Proving the ground-state spin of the complete graph on 6 sites as a site energy varies

The six sites have one orbital each, and the 15 bonds are 1–2–3–4–5–6, 1–3, 1–4, 1–5, 1–6, 2–4, 2–5, 2–6, 3–5, 3–6 and 4–6. The Hamiltonian is H = −t Σ hᵢⱼ + U Σ nᵢ↑nᵢ↓ + V Σ (nᵢ − 1)(nⱼ − 1), where hᵢⱼ = Σσ (c†ᵢσ cⱼσ + h.c.) hops along a bond. Here t = −1, U = 8 and V = 3 on the bonds, so energies are in units of |t|.

Let H(λ) be this Hamiltonian with the energy of sites 2, 3 and 4 lowered by λ. E(S) is the finite model's lowest energy with five electrons and total spin S. Which spin is lowest at each point of 2 ≤ λ ≤ 6?

Lower bounds are rounded down (after a tiny safety margin that can shift even round values), intervals where the spin is proved are rounded inwards, and those that contain a crossing outwards. Percentages come from the printed intervals.

Values on a grid prove nothing in between, but each E is a minimum of functions linear in λ, and so is concave. It therefore lies above the chord through any two lower bounds, between their points, and below the straight line ⟨H(λ)⟩ of any one trial state, whose slope is that state's occupation of the shifted sites, with a minus sign. The lower bounds below come from verified Cholesky factorizations (the numbers of multiplets are 210 for S = 1/2, 84 for S = 3/2 and six for S = 5/2; 0.2 s in all), and the lines from the lowest state at each point, rounded upwards.

λ | E(1/2) ≥ | line above E(1/2) | E(3/2) ≥ | line above E(3/2) | E(5/2) ≥ | line above E(5/2)
2 | −9.6347 | −3.852 − 2.8913λ | −9.9360 | −4.332 − 2.8019λ | −10.1623 | −4.846 − 2.6581λ
3.5 | −14.0101 | −3.7326 − 2.9363λ | −14.2066 | −4.1144 − 2.8834λ | −14.2232 | −4.5913 − 2.7519λ
4 | −15.5003 | −2.7646 − 3.1838λ | −15.6528 | −4.0495 − 2.9007λ | −15.6056 | −4.4961 − 2.7773λ
4.4 | −16.7901 | −2.3966 − 3.2712λ | −16.8155 | −4.0013 − 2.9122λ | −16.7203 | −4.4192 − 2.7956λ
4.45 | −16.9876 | 0.6731 − 3.9686λ | −16.9611 | −3.9955 − 2.9135λ | −16.8601 | −4.4096 − 2.7978λ
4.5 | −17.1901 | 3.2459 − 4.5413λ | −17.1355 | −0.7535 − 3.6404λ | −17.0001 | −4.3999 − 2.7999λ
6 | −24.0957 | 3.8808 − 4.6627λ | −22.6802 | −0.1989 − 3.7468λ | −21.2427 | −4.1213 − 2.8535λ

The lines above E(1/2) from λ = 4.5 and 6 meet at λ ≈ 5.22982, at a height of −20.5043. The nearest rival chord, under E(3/2), is at −19.8333 there and clears both ends too, so S = 1/2 on that whole interval. Between λ = 3.5 and 4, the chord under E(3/2) minus the line −4.5913 − 2.7519λ above E(5/2) goes from 0.01635 to −0.0539, which gives S = 5/2 from 3.5 up to 3.616. Between λ = 4.4 and 4.45, the chord under E(1/2) minus the line −4.0013 − 2.9122λ above E(3/2) goes from 0.02488 to −0.02701, which gives S = 3/2 from 4.4 up to 4.423. Between λ = 4.45 and 4.4, the chord under E(3/2) minus the line 0.6731 − 3.9686λ above E(1/2) goes from 0.02607 to −0.02676, which gives S = 1/2 from 4.45 down to 4.426. The points were chosen one at a time, each near the middle of a long stretch that was still open. Using every interval's chords and the lines from its two ends, they decide this much:

point added | proved | share of the range left open
2 and 6 | S = 5/2 on (2, 2.42); S = 1/2 on (5.05, 6) | 66%
4 | S = 5/2 on (2, 3.41); S = 3/2 on (3.74, 4.1); S = 1/2 on (4.77, 6) | 25%
4.5 | S = 5/2 on (2, 3.41); S = 3/2 on (3.74, 4.31); S = 1/2 on (4.47, 6) | 12%
3.5 | S = 5/2 on (2, 3.61); S = 3/2 on (3.65, 4.31); S = 1/2 on (4.47, 6) | 5.0%
4.4 | S = 5/2 on (2, 3.616); S = 3/2 on (3.643, 4.422); S = 1/2 on (4.46, 6) | 1.6%
4.45 | S = 5/2 on (2, 3.616); S = 3/2 on (3.643, 4.423); S = 1/2 on (4.426, 6) | 0.75%

The sextet and the quartet cross somewhere in 3.616 ≤ λ ≤ 3.643. At λ = 3.5 their lines' slopes are −2.7519 and −2.8834, so raising λ favours the quartet. The quartet and the doublet cross somewhere in 4.423 ≤ λ ≤ 4.426. At λ = 4.4 their lines' slopes are −2.9122 and −3.2712, so raising λ favours the doublet.